A Delsarte–Yudin test of the axes through a Reed–Solomon code of length 9 and dimension 2 over GF(8) as a ground state of −r on ℝP⁶²

N = 64 undirected axes in ℝ⁶³ act as classical particles. Two at an angle θ have the distance r = sin θ. The energy E sums −r over all 2016 pairs, and E₀ is its minimum. The candidate is the axes through the values of all polynomials of degree below 2 over GF(8) at 8 fixed points, followed by the coefficient of degree 1, with each symbol replaced by a vertex of a regular simplex in ℝ⁷ centred at 0 and the whole vector normalized.

Bounds are rounded outwards (lower ones down, upper ones up).

Words that differ in w places have the inner product 1 − (8/63)w. Any 2 symbols determine a word, so inclusion–exclusion counts its partners as 63 at w = 8. For axes these inner products are squared.

With t = cos²θ, a pair has f(t) = −(1 − t)^(1/2). The zonal polynomials of ℝP⁶² are P₁ = (63t − 1)/62, P₂ = (4355t² − 390t + 3)/3968, P₃ = (109411t³ − 23115t² + 1005t − 5)/87296, … Decimals are calculated from unrounded values, and then rounded.
t | partners n | f | P₁ | P₂ | P₃
1/3969 | 63 | −0.999874016 | −1/63 | 0.00073135 | −5.4393×10⁻⁵
So E/N = ½ Σ n f = −31.4960315. The candidate's structure factors S_k = 1 + Σ n P_k are S₁ = 0, S₂ = 261568/250047, S₃ = 0.99657, so it's a 1-design. Any configuration's S_k are sums of squares, and for h = Σ c_k P_k,
2E/N = 64c₀ − h(1) + Σ n (f − h) + Σ_(k≥1) c_k S_k.
A bound needs h ≤ f and c₁, c₂, … ≥ 0.

Equality needs h to touch f at the candidate's value of t, tangentially. That takes degree 1, which the design's strength covers. At t = 1/3969, f = −0.999874016 and f′ = 0.500063, so the tangent is h = −0.9920625 + 0.492125492 P₁. The slack f − h = (t − 1/3969)² f⁽²⁾(ξ)/2 is nonnegative, like every derivative of f.

Hence E₀/N ≥ (64c₀ − h(1))/2 ≈ (64 × (−0.9920625) − (−0.499937008))/2. Both slack sums vanish exactly on the candidate, so it is a ground state, and −31.496032 ≤ E₀/N ≤ −31.496031. Newton's products have no negative coefficient on P₁, P₂, …, so the proof works for every f with nonnegative derivatives: the candidate is universally optimal in Cohn and Kumar's sense.